H₅⁴⁺ as a trigonal bipyramid: a two-sided bound from Temple's inequality, with the next level bounded by Sturmians

An electron moves around these fixed nuclei, with positions (x, y, z) in bohr:
  1: charge 1 at (0.58, 0, 0)
  2: charge 1 at (−0.29, 0.5, 0)
  3: charge 1 at (−0.29, −0.5, 0)
  4: charge 1 at (0, 0, 0.82)
  5: charge 1 at (0, 0, −0.82)
E is the ground-state energy. In atomic units, without the constant repulsion between the nuclei, H = −∇²/2 + V, where V is the sum over the nuclei of −(charge)/(distance from the nucleus). Write Δ for ∇².
A variational calculation with many Gaussians gives E ≈ −4.6801 (computed). It guides the search, but the proof does not rely on it. The task is to bound E from both sides, without a basis set. Proved bounds are rounded outwards at each step, and the window comes from the printed bounds.

Let E₁ be the next level among states that are even in y and z, as the lowest one is. On these states (H − E)(H − E₁) ≥ 0, as no level lies between. For a trial state with mean ⟨H⟩ < E₁ and variance σ² = ⟨H²⟩ − ⟨H⟩², that gives
  ⟨H⟩ − σ²/(E₁ − ⟨H⟩) ≤ E ≤ ⟨H⟩ (Temple's inequality).
E₁ may be replaced by a proved lower bound that is still above ⟨H⟩, but not by a variational estimate, which is too high. So first bound E₁ from below.

Let T = (k² − ∇²)/2. By the Birman–Schwinger principle, H has as many levels below −k²/2 as −kT⁻¹V has eigenvalues above k. For one nucleus of charge Z, that operator's eigenvalues are Z/n, and its eigenfunctions are the Sturmians of shell n, which are hydrogen-like orbitals that all have the exponent k. Keep the shells n ≤ N on each nucleus, and raise its other eigenvalues to Z/(N + 1). In the inner product ⟨f|T|g⟩, that gives
  −kT⁻¹V ≤ C + F,
where the number C is the sum of Z/(N + 1) over the nuclei, and F is the sum of Z(1/n − 1/(N + 1)) times the projection on each shell that is kept. F has finite rank, so its eigenvalues are those of a small matrix of the Sturmians' overlaps. These are polynomials times exponentials, such as (1 + kR) exp(−kR) for two 1s Sturmians a distance R apart. If C plus F's second largest eigenvalue on these states is at most k, then E₁ ≥ −k²/2. Each step tries one more shell on each group of nuclei, up to N = 3, and keeps the best if it gains enough. Here are the smallest such k, rounded up, as shells are added, where N is listed for the groups of nuclei {1, 2, 3} and {4, 5}:
  N | size of the matrix | C | k | F's two largest eigenvalues | −k²/2, rounded down
  1, 1 | 3 | 2.500 | 2.9 | 0.896, 0.394 | −4.21
  2, 1 | 8 | 2.000 | 2.6 | 1.412, 0.600 | −3.38 (kept)
  1, 2 | 6 | 2.167 | 2.63 | 1.215, 0.457 | −3.46
  3, 1 | 18 | 1.750 | 2.55 | 1.674, 0.790 | −3.26
  2, 2 | 11 | 1.667 | 2.36 | 1.790, 0.692 | −2.79 (kept)
One more step, not shown, raises the bound by less than 5% of its distance from the computed E, so it is not kept. At k = 2.36, the condition was verified in interval arithmetic, which proves E₁ ≥ −2.79.

Terms that are alike share a coefficient, and are written as sums:
  Σ is over all the nuclei
  Σ_A is over nuclei 1, 2 and 3
  Σ_B is over nuclei 4 and 5
  Σ_K is over the pairs (1, 2), (1, 3) and (2, 3), 1.0 apart
  Σ_L is over the pairs (1, 4), (1, 5), (2, 4), (2, 5), (3, 4) and (3, 5), 1.0 apart
  Σ_T is over the triple (1, 2, 3)
  Σ_U is over the triples (1, 2, 4), (1, 2, 5), (1, 3, 4), (1, 3, 5), (2, 3, 4) and (2, 3, 5)
Inside a sum, a, b and d are the electron's distances from the first, second and third nucleus. So |∇a| = 1 and Δa = 2/a, and c = ∇a·∇b is the cosine of the angle between the directions to the two nuclei. Also r² = x² + y² + z².

Now take ψ = P, with P a combination of Slater-like functions, so that Hψ = VP − ΔP/2. The variance is the mean square of Hψ/ψ − ⟨H⟩, the deviation of the local energy. The tables of regions show where that is large, but do not steer the search. Each round scans a fixed list of functions, with exponents and constants sized from the variational calculation, skipping any that are nearly combinations of those in use. Of the candidates that do not raise ⟨H⟩ too far, it keeps the one that gives the least σ². The others shown are sampled afterwards, favouring a low σ² or ⟨H⟩ but leaving out near-ties with the one kept. These rounds are only computed, and the last state is then treated rigorously.

Using the computed E, draw an exponent at random near 0.9√(−2E), and round it. Start with equal orbitals on all the nuclei, P = Σ(exp(−2.7a)).
Then ⟨H⟩ ≈ −4.48 and σ² ≈ 6.2. Temple's correction is about 6.2/1.7 ≈ 3.6.

Round 1. The variance comes from these regions:
  region | probability | share of σ² | mean deviation there
  within 0.3 of nucleus 1, 2 or 3 | 12% | 47% | 2
  within 0.3 of nucleus 4 or 5 | 7% | 39% | 3
  in between | 76% | 14% | −0.7
  over 1 from every nucleus | 5% | under 0.5% | −0.22
Some of the candidates have these Laplacians:
  f = Σ_L(exp(−1.35a − 1.35b)), Δf = Σ_L((−2.7/a − 2.7/b + 3.645(1 + c)) exp(−1.35a − 1.35b)).
  f = Σ_K(ab exp(−2a − 2b)), Δf = Σ_K((2a/b + 2b/a − 8a − 8b + 2c + 8ab − 4ac − 4bc + 8abc) exp(−2a − 2b)).
  f = Σ_L(exp(−0.54a − 2.16b)), Δf = Σ_L((−1.08/a − 4.32/b + 0.2916(17 + 8c)) exp(−0.54a − 2.16b)).
With the coefficients that minimize σ² for each of the 87 candidates, the results include:
  function | its coefficient | ⟨H⟩ | σ²
  Σ_L(exp(−1.35a − 1.35b)) | 84 | −4.6358 | 0.348
  Σ_K(ab exp(−2a − 2b)) | 6.2 | −4.6194 | 0.870
  Σ_U(exp(−0.9a − 0.9b − 0.9d)) | 6.6 | −4.6773 | 0.0252
  Σ_L(exp(−0.54a − 2.16b)) | 0.69 | −4.3895 | 4.98
Keep Σ_U(exp(−0.9a − 0.9b − 0.9d)). Rounded, P = Σ(exp(−2.7a)) + 7 Σ_U(exp(−0.9a − 0.9b − 0.9d)).
Then ⟨H⟩ ≈ −4.677 and σ² ≈ 0.026. Temple's correction is about 0.026/1.9 ≈ 0.014.

Round 2. The variance comes from these regions:
  region | probability | share of σ² | mean deviation there
  within 0.3 of nucleus 1, 2 or 3 | 10% | 18% | −0.11
  within 0.3 of nucleus 4 or 5 | 4% | 17% | 0.21
  in between | 81% | 63% | within ±0.005
  over 1 from every nucleus | 5% | 2% | 0.05
Some of the candidates have these Laplacians:
  f = exp(−2.7√(0.5 + r²)), Δf = (7.29r²/(0.5 + r²) + 2.7r²/((0.5 + r²)√(0.5 + r²)) − 8.1/√(0.5 + r²)) exp(−2.7√(0.5 + r²)).
  f = exp(−4√(2 + r²)), Δf = (16r²/(2 + r²) + 4r²/((2 + r²)√(2 + r²)) − 12/√(2 + r²)) exp(−4√(2 + r²)).
  f = Σ_L(exp(−1.35a − 1.35b)/(a + b)), Δf = Σ_L((−2.7/(a(a + b)) − 2.7/(b(a + b)) + 3.645(1 + c)/(a + b) − 2/(a(a + b)²) − 2/(b(a + b)²) + 5.4(1 + c)/(a + b)² + 4(1 + c)/(a + b)³) exp(−1.35a − 1.35b)).
  f = Σ_L(exp(−2a − 2b)), Δf = Σ_L((−4/a − 4/b + 8 + 8c) exp(−2a − 2b)).
With the coefficients that minimize σ² for each of the 86 candidates, the results include:
  function | its coefficient | ⟨H⟩ | σ²
  exp(−2.7√(0.5 + r²)) | no gain (meaning under about 1%)
  exp(−4√(2 + r²)) | 310 | −4.6786 | 0.0176
  Σ_L(exp(−1.35a − 1.35b)/(a + b)) | −0.59 | −4.6790 | 0.00897
  Σ_L(exp(−2a − 2b)) | −1.3 | −4.6789 | 0.00970
Keep Σ_L(exp(−1.35a − 1.35b)/(a + b)). Rounded, P = Σ(exp(−2.7a)) + 5 Σ_U(exp(−0.9a − 0.9b − 0.9d)) − 0.6 Σ_L(exp(−1.35a − 1.35b)/(a + b)).
Then ⟨H⟩ ≈ −4.6790 and σ² ≈ 0.0090. Temple's correction is about 0.0090/1.9 ≈ 0.0047.

Round 3. The variance comes from these regions:
  region | probability | share of σ² | mean deviation there
  within 0.3 of nucleus 1, 2 or 3 | 10% | 14% | −0.05
  within 0.3 of nucleus 4 or 5 | 4% | 14% | 0.03
  in between | 80% | 62% | within ±0.005
  over 1 from every nucleus | 6% | 10% | 0.10
Some of the candidates have these Laplacians:
  f = Σ_L((a − b) exp(−2.7a)), Δf = Σ_L((2/a − 5.4(a − b)/a − 2/b + 5.4(c − 1) + 7.29(a − b)) exp(−2.7a)).
  f = exp(−4√(0.5 + r²)), Δf = (16r²/(0.5 + r²) + 4r²/((0.5 + r²)√(0.5 + r²)) − 12/√(0.5 + r²)) exp(−4√(0.5 + r²)).
  f = Σ_L(a² exp(−2.7b)), Δf = Σ_L((6 − 5.4a²/b + 7.29a² − 10.8ac) exp(−2.7b)).
With the coefficients that minimize σ² for each of the 85 candidates, the results include:
  function | its coefficient | ⟨H⟩ | σ²
  Σ_T((a + b + d) exp(−0.9a − 0.9b − 0.9d)) | 0.70 | −4.6788 | 0.00705
  Σ_L((a − b) exp(−2.7a)) | −0.023 | −4.6791 | 0.00863
  Σ_U(abd exp(−0.9a − 0.9b − 0.9d)) | −0.036 | −4.6792 | 0.00855
  exp(−4√(0.5 + r²)) | −5.6 | −4.6790 | 0.00590
  Σ_L(a² exp(−2.7b)) | −0.034 | −4.6795 | 0.00697
Keep exp(−4√(0.5 + r²)). Rounded, P = Σ(exp(−2.7a)) + 5.8 Σ_U(exp(−0.9a − 0.9b − 0.9d)) − 0.6 Σ_L(exp(−1.35a − 1.35b)/(a + b)) − 6 exp(−4√(0.5 + r²)).
Then ⟨H⟩ ≈ −4.6790 and σ² ≈ 0.0060. Temple's correction is about 0.0060/1.9 ≈ 0.0032.

Round 4. The variance comes from these regions:
  region | probability | share of σ² | mean deviation there
  within 0.3 of nucleus 1, 2 or 3 | 10% | 21% | −0.06
  within 0.3 of nucleus 4 or 5 | 4% | 10% | 0.06
  in between | 80% | 48% | −0.01
  over 1 from every nucleus | 6% | 21% | 0.13
Some of the candidates have these Laplacians:
  f = z² exp(−4√(2 + r²)), Δf = (2 + 16r²z²/(2 + r²) + 4r²z²/((2 + r²)√(2 + r²)) − 28z²/√(2 + r²)) exp(−4√(2 + r²)).
  f = Σ_L((b² − a²) exp(−4b)), Δf = Σ_L((8a²/b − 24b − 16a² + 16ac + 16b²) exp(−4b)).
  f = Σ_K((a − b)² exp(−1.35a − 1.35b)), Δf = Σ_K((4(a − b)/a − 2.7(a − b)²/a − 4(a − b)/b − 2.7(a − b)²/b + 4(1 − c) + 3.645(1 + c)(a − b)²) exp(−1.35a − 1.35b)).
  f = z² exp(−2.7√(2 + r²))/(2 + r²), Δf = (2/(2 + r²) − 18.9z²/((2 + r²)√(2 + r²)) − 14z²/(2 + r²)² + 7.29r²z²/(2 + r²)² + 13.5r²z²/((2 + r²)²√(2 + r²)) + 8r²z²/(2 + r²)³) exp(−2.7√(2 + r²)).
  f = Σ_B(a exp(−2.7a)), Δf = Σ_B((2/a − 10.8 + 7.29a) exp(−2.7a)).
With the coefficients that minimize σ² for each of the 84 candidates, the results include:
  function | its coefficient | ⟨H⟩ | σ²
  z² exp(−4√(2 + r²)) | −90 | −4.67965 | 0.00380
  Σ_L((b² − a²) exp(−4b)) | 0.016 | −4.67915 | 0.00550
  Σ_L(a² exp(−2.7b)) | −0.035 | −4.67971 | 0.00411
  Σ_K((a − b)² exp(−1.35a − 1.35b)) | 0.15 | −4.67928 | 0.00525
  z² exp(−2.7√(2 + r²))/(2 + r²) | −28 | −4.67971 | 0.00364
  Σ_L((a − b) exp(−2.7a)) | −0.024 | −4.67916 | 0.00561
  Σ_B(a exp(−2.7a)) | −0.27 | −4.67937 | 0.00514
Keep z² exp(−2.7√(2 + r²))/(2 + r²). Rounded, P = Σ(exp(−2.7a)) + 6 Σ_U(exp(−0.9a − 0.9b − 0.9d)) − 0.7 Σ_L(exp(−1.35a − 1.35b)/(a + b)) − 8 exp(−4√(0.5 + r²)) − 30z² exp(−2.7√(2 + r²))/(2 + r²).
Then ⟨H⟩ ≈ −4.6797 and σ² ≈ 0.0037. Temple's correction is about 0.0037/1.9 ≈ 0.0019.

Round 5. The variance comes from these regions:
  region | probability | share of σ² | mean deviation there
  within 0.3 of nucleus 1, 2 or 3 | 10% | 21% | −0.02
  within 0.3 of nucleus 4 or 5 | 4% | 17% | 0.01
  in between | 80% | 39% | −0.005
  over 1 from every nucleus | 6% | 23% | 0.10
Some of the candidates have these Laplacians:
  f = z² exp(−4√(0.5 + r²)), Δf = (2 + 16r²z²/(0.5 + r²) + 4r²z²/((0.5 + r²)√(0.5 + r²)) − 28z²/√(0.5 + r²)) exp(−4√(0.5 + r²)).
  f = Σ_A(a³ exp(−2.7a)), Δf = Σ_A((12a − 21.6a² + 7.29a³) exp(−2.7a)).
With the coefficients that minimize σ² for each of the 83 candidates, the results include:
  function | its coefficient | ⟨H⟩ | σ²
  z² exp(−4√(0.5 + r²)) | no gain
  Σ_A(a³ exp(−2.7a)) | −0.12 | −4.67995 | 0.00274
Keep Σ_A(a³ exp(−2.7a)). Rounded, P = Σ(exp(−2.7a)) + 6.2 Σ_U(exp(−0.9a − 0.9b − 0.9d)) − 0.7 Σ_L(exp(−1.35a − 1.35b)/(a + b)) − 9 exp(−4√(0.5 + r²)) − 20z² exp(−2.7√(2 + r²))/(2 + r²) − 0.12 Σ_A(a³ exp(−2.7a)).
Then ⟨H⟩ ≈ −4.6799 and σ² ≈ 0.0028. Temple's correction is about 0.0028/1.9 ≈ 0.0015.
One more round finds a smaller σ², but it is below the search's preset floor on σ², so that state is not kept, and the search stops.

For the last state kept, integration with interval arithmetic on boxes, with separate bounds at the nuclei and far away, gives −4.68007 ≤ ⟨H⟩ ≤ −4.67982 and σ² ≤ 0.00280. Temple's correction is at most 0.00280/1.88 ≤ 0.00149, which proves −4.68156 ≤ E ≤ −4.67982, a window of 0.0017.